Band minimum with Rashba spin–orbit coupling, in a centred rectangular lattice with plane group cm

A spin-½ particle in the infinite plane has H = p² + 0.8 p₁σy − 0.8 p₂σx + V, where p₁ and p₂ are the components of −i∇ along ∇x and across it (on the side of ∇y), and

V = 2.5 C₁ + C₂
C₁ = cos x sin y
C₂ = sin 2y

The coordinates are the phases bᵢ·r of the conventional cell's reciprocal basis, so ∇² = ∂x² + 1.5∂y², with energies in units of ħ²b₁²/2m. Reciprocal vectors G = (h, j) have integer entries with h + j even, and |G|² = h² + 1.5j². Bound its least energy E₁ over all Bloch vectors.

Bounds are rounded outwards (lower ones down, upper ones up), and squared distances are rounded up. Percentages come from the printed numbers.

Term by term V ≥ −(2.5×1 + 1×1) = −3.5, and subdividing the cell proves V ≥ v = −3.04. First bound E₀, the least energy of p² + V, whose eigenfunction is positive and so fully symmetric.

function | t = p² | mean square
f₁ = 1 | 0 | 1
f₂ = cos x cos y | 2.5 | 1/4
f₃ = cos x sin y | 2.5 | 1/4
f₄ = cos 2x | 4 | 1/2
f₅ = cos 2y | 6 | 1/2
f₆ = sin 2y | 6 | 1/2
f₇ = cos 2x cos 2y | 10 | 1/4
f₈ = cos x cos 3y | 14.5 | 1/4

C₁f₁ = f₃
C₂f₁ = f₆
Vf₁ = 2.5 f₃ + f₆
C₁f₃ = (1/4) f₁ + (1/4) f₄ − (1/4) f₅ − (1/4) f₇
C₂f₃ = (1/2) f₂ − (1/2) f₈
Vf₃ = 0.625 f₁ + 0.5 f₂ + 0.625 f₄ − 0.625 f₅ − 0.625 f₇ − 0.5 f₈

Orthogonal to f₁ and f₃, p² + V ≥ t + v ≥ 2.5 − 3.04 = −0.54. So E = −0.903 is a lower bound if the Schur complement of p² + V − E on f₁ and f₃ is nonnegative. Each other function lowers that by at most the product of its couplings over t + v − E, which leaves [[a, b], [b, c]], with
a = 0.903 − 0.5/3.863 ≥ 0.7735
c = 0.85075 − 0.0625/0.363 − 0.1953125/1.863 − 0.1953125/3.863 − (25/256)/7.863 − 0.0625/12.363 ≥ 0.5057
b = 0.625
As a > 0 and ac ≥ b², E₀ ≥ −0.903. From above, f₁ + u f₃ has energy (1.25 u + 0.625 u²)/(1 + 0.25 u²), and u = −0.83 gives E₀ ≤ −0.517. More functions give −0.6678 ≤ E₀ ≤ −0.6677.

Without V the least energy is min [p² − 0.8 |p|] = −0.16, so E₁ ≥ −3.200. Multiplying the minimizing spinor plane wave by that eigenfunction gives E₁ ≤ E₀ − 0.16 ≤ −0.827. Completing squares, H = (p₁ + 0.4σy)² + (p₂ − 0.4σx)² − 0.32 + V. A gauge field, even a matrix one, can't bring the kinetic energy below that of the spinor's modulus, so this diamagnetic inequality gives E₁ ≥ E₀ − 0.32 ≥ −0.988. Or give a share s of p² to the spin terms and the rest to V, and add the two parts' least energies. These rows include the best of s = 0.1, 0.2, …, 0.9:

s | spin part ≥ | lattice part ≥ | E₁ ≥
0.2 | −0.800 | −0.807 | −1.607
0.4 | −0.400 | −1.006 | −1.406
0.6 | −0.267 | −1.300 | −1.567

V's symmetries, with the spin turned to match, and time reversal leave 1/4 of the zone, a quadrilateral with corners Γ = (0, 0), (1, 0), (1, 1/6) and (0, 5/6). Keep 82 spinor waves, and use H ≥ p² − 0.8 |p| − 3.04 on the rest, with |p| ≥ |G| − max |k|, in a Schur complement at energy 1.1, to get a lower matrix. Cut the domain into cells, and let μ be the lower matrix's least eigenvalue at k, which is at most the lowest band there. For any point c, μ − |k − c|² is concave in k, so its least value at the corners bounds the whole cell. With rounded entries, eight triangles give E₁ ≥ −0.975:

corners | μ there | c | squared distance to c | least difference
Γ, (1/2, 0), (1/2, 1/12) | −0.813, −0.905, −0.902 | (0.34, 0.03) | 0.117, 0.027, 0.030 | −0.932
Γ, (1/2, 1/12), (1/4, 1/4) | −0.813, −0.902, −0.890 | (0.33, 0.09) | 0.122, 0.029, 0.045 | −0.935
Γ, (1/2, 1/2), (0, 5/12) | −0.813, −0.809, −0.898 | (0.21, 0.28) | 0.162, 0.157, 0.073 | −0.975
(0, 5/12), (1/2, 1/2), (0, 5/6) | −0.898, −0.809, −0.819 | (0.14, 0.56) | 0.051, 0.135, 0.132 | −0.951
(1/4, 1/4), (1/2, 1/12), (1/2, 1/2) | −0.890, −0.902, −0.809 | (0.45, 0.22) | 0.042, 0.031, 0.121 | −0.933
(1/2, 0), (1, 0), (1/2, 1/12) | −0.905, −0.773, −0.902 | (0.62, 0.03) | 0.016, 0.146, 0.019 | −0.921
(1/2, 1/12), (1, 0), (1, 1/6) | −0.902, −0.773, −0.819 | (0.67, 0.11) | 0.030, 0.128, 0.114 | −0.933
(1/2, 1/12), (1, 1/6), (1/2, 1/2) | −0.902, −0.819, −0.809 | (0.64, 0.22) | 0.048, 0.134, 0.138 | −0.953

Ritz's value at about (0.441, 0), found by the bisection below, gives E₁ ≤ −0.906145. The slack is the distance to the best upper bound, as a share of E₀ − E₁ ≈ 0.238. Now bisect the worst cell repeatedly, each half keeping its parent's bound if that is better. Here the corner values and distances aren't rounded.

method | E₁ ≥ | slack | time
diamagnetic | −0.988 | 34% | –
sharing, s = 0.4 | −1.406 | 210% | –
two triangles | −1.252 | 145% | 9 ms
eight triangles | −0.970 | 27% | 49 ms
30 triangles | −0.919 | 5.4% | 0.2 s
120 triangles | −0.906162 | 0.0071% | 0.9 s

So −0.906162 ≤ E₁ ≤ −0.906145. At Γ the band is at least −0.813, so the minimum isn't there. The spin terms gain between 1.48 and 1.50 times what they do without V. At other couplings:

spin–orbit terms times | E₀ − E₁ | without V | a near-best k
0.5 | [0.058, 0.059] | 0.040 | (0.21, 0)
1 | [0.238, 0.239] | 0.160 | (0.44, 0)
1.5 | [0.549, 0.550] | 0.360 | (0.004, 0.67)